Onsager's bound for 37 line charges in an anisotropic harmonic trap

37 classical line charges (or point vortices) move in a plane: 25 of kind A (charge q = 1), 8 of kind B (charge q = 8) and 4 of kind C (charge q = 13). A pair at distance r has the energy −qq′ ln r, and the trap gives each particle q(x² + 9y²)/2. Enclose the lowest energy E₀.

Bounds are rounded outwards (lower ones down, upper ones up). Gaps come from the printed bounds, and shares of the gap are rounded so that they add up.

Onsager's idea is to smear each charge over a disc of radius a. By Newton's theorem that can only lower the repulsions, and it adds the self-energy q²(1/8 − ½ ln a). The result is a charged fluid, whose energy is convex in its density, so it can't lie below the fluid's equilibrium.

The fluid. A uniform ellipse with charge Q = 141 and semi-axes X, Y has the inner field 2Q(x/X, y/Y)/(X + Y). To cancel the trap it needs X(X + Y) = 282 and Y(X + Y) = 94/3. So (X + Y)² = 940/3, X = 15.9311 and Y = 1.7701. Its energy is Q²[3/8 − ½ ln((X + Y)/2)] = 19881[3/8 − ¼ ln(235/3)] = −14219.752.

Smearing also raises a particle's trap energy by (5/4)qa². The two costs are least at a² = (1/5)q, when the disc has the fluid's density, and then total q²(3/8 − ½ ln a). The table uses the unrounded a.
kind | a | cost each | cost in all
A | 0.4472 | 0.77736 | 19.434
B | 1.2649 | 16.47994 | 131.840
C | 1.6125 | 23.00464 | 92.019
Subtracting 243.293 gives E₀ ≥ −14463.05.

The best of 300 numerical descents gives −14463.05 ≤ E₀ ≤ −14457.45. Smearing adds 60.65 to each of its second moments Σqx², which the table compares with the fluid's.
axis | fluid's edge | farthest particle | fluid's moment | crystal's | smeared crystal's
x | 15.93 | 15.32 | 8946 | 8879 | 8940
y | 1.77 | 1.51 | 110.5 | 50.53 | 111.2

Overlapping discs account for 6.0% of the gap (uncertified, from unrounded values): 12 AA pairs within 0.89, the closest at 0.69 (0.4%); 9 AB pairs within 1.71, the closest at 1.54 (0.3%); 13 AC pairs within 2.06, the closest at 1.81 (1.1%); 5 BB pairs within 2.53, the closest at 2.24 (1.7%); 4 BC pairs within 2.88, the closest at 2.51 (2.4%) and 2 CC pairs within 3.22, the closest at 3.07 (0.1%). The rest is the smeared crystal's energy above the fluid's. Relative to Σq² = 1213, the gap is 0.46%. Other shapes, each at its best size, do no better:
smearing | lower bound | gap
hollow rings | −14521.7 | 5.3%
Gaussian clouds | −14486.5 | 2.4%
discs of one radius, 1.312 | −14510.1 | 4.3%